A nuclear rotor with a frozen quasiparticle at spin 21/2: bounds from sums of squares

A rigid core with rotational constants a_k = 6, 3, 1 carries a fixed angular momentum j = (0, 0, 13/2). Its energy is Σ a_k (S_k − j_k)², less the constant 42.25. On the 22 states of S = 21/2, with [S_x, S_y] = iS_z,
H = 6 S_x² + 3 S_y² + S_z² − 13 S_z.
Bound the lowest eigenvalue E.

Bounds are rounded outwards (lower ones down, upper ones up). Gaps and percentages come from the printed numbers, unless stated otherwise.

A coherent state along the unit vector n has ⟨S_x²⟩ = 105 n_x² + 5.25, so ⟨H⟩ = 630 n_x² + 315 n_y² + 105 n_z² − 136.5 n_z + 52.5. At n = (0, 0, 1), E ≤ 21.00. At the unrounded minimum the curvatures of ⟨H⟩/S are 53.00 and 113.0, so harmonic fluctuations would lower its 21.000 by (√113.0 − √53.00)²/4, to 18.194 (uncertified). With m the projection on the unrounded best n, the states m = 19/2 and 17/2 lie 83.0 and 159 above m = 21/2, and |⟨21/2|H|17/2⟩| ≈ 21.7. Mixing m ≥ 17/2 gives E ≤ 18.082, m ≥ 13/2 gives E ≤ 17.936 and m ≥ 5/2 gives E ≤ 17.929.

Berezin–Lieb. H is an integral over coherent-state projectors, which resolve the identity, of a function found by S_x → 11.5 n_x and S_x² → 11.5·12 n_x² − 5.75. So E is at least that function's minimum on the sphere. The function is 828 n_x² + 414 n_y² + 138 n_z² − 149.5 n_z − 57.5. Adding −63.48 (n² − 1) and completing squares, E ≥ −57.5 + 63.48 − 74.75²/74.52 ≥ −69.01.

Real squares. Adding −0.4 times the Casimir S_x² + S_y² + S_z² = 120.75 gives H − 48.3 = 5.6 S_x² + 2.6 S_y² + 0.6 S_z² − 13 S_z. Completing each square, E ≥ 48.3 − 6.5²/0.6 ≥ −22.12. Equality would need the sharp values S_x = 0, S_y = 0 and S_z ≈ 10.8, against ΔS_x ΔS_y ≥ |⟨S_z⟩|/2 ≈ 5.4.

Complex squares are positive too, and bring in the commutators:
A = 5.4468 S_x + 3.6506 iS_y, A†A = 29.66763024 S_x² + 13.32688036 S_y² − 19.88408808 S_z,
B = 0.4468 S_z − 4.6747, B†B = 0.19963024 S_z² − 4.17731192 S_z + 21.85282009.
With −0.5532 times the Casimir,
H − 66.7989 = 5.4468 S_x² + 2.4468 S_y² + 0.4468 S_z² − 13 S_z = A†A/5.4468 + B†B/0.4468 + r S_y² − 4.6747²/0.4468,
where r = 2.4468 − 3.6506²/5.4468 ≈ 6.4×10⁻⁵ > 0. So E ≥ 66.7989 − 4.6747²/0.4468 ≥ 17.889.

Diagonalization gives E ≤ 17.92897, which is about 3.07 below the best coherent state's 21.000. Gaps are shares of that 3.07. The ground state's unrounded moments give ⟨A†A/5.4468⟩ ≈ 0.00061, ⟨B†B/0.4468⟩ ≈ 0.039 and ⟨r S_y²⟩ ≈ 0.00050. The harmonic estimate is too high by 8.6%. The best sums of squares of polynomials of degree d in the spin give these bounds, beside the (uncertified) moments of their dual solutions. Each row has its own certificate, which isn't printed, so d = 1 can beat the rounded squares above.
d | operators | E ≥ | gap | ⟨S_x²⟩ | ⟨S_y²⟩ | ⟨S_z²⟩ | ⟨S_z⟩ | time
1 | 4 | 17.88977 | 1.3% | 3.51 | 7.80 | 109.44 | 10.46 | 20 ms
2 | 9 | 17.92894 | 0.00098% | 3.52 | 7.76 | 109.47 | 10.46 | 70 ms
exact | – | 17.92896 | – | 3.52 | 7.76 | 109.47 | 10.46 | –

For other spins, with the linear terms multiplied by S/10.5, the energy, that scale and each method's gap are below. The row S = 21/2 uses the figures above, and the others unrounded ones.
S | E ≤ | scale | Berezin–Lieb | real squares | d = 1 | d = 2
5/2 | 8.92 | 0.847 | 2744% | 1100% | 19% | 0.38%
5 | 15.03 | 1.53 | 2828% | 1240% | 1.9% | ≤0.01%
21/2 | 17.93 | 3.07 | 2832% | 1305% | 1.3% | 0.00098%
21 | −16.53 | 6.04 | 2824% | 1331% | 0.72% | ≤0.01%
42 | −242.97 | 12.0 | 2819% | 1344% | 0.38% | ≤0.01%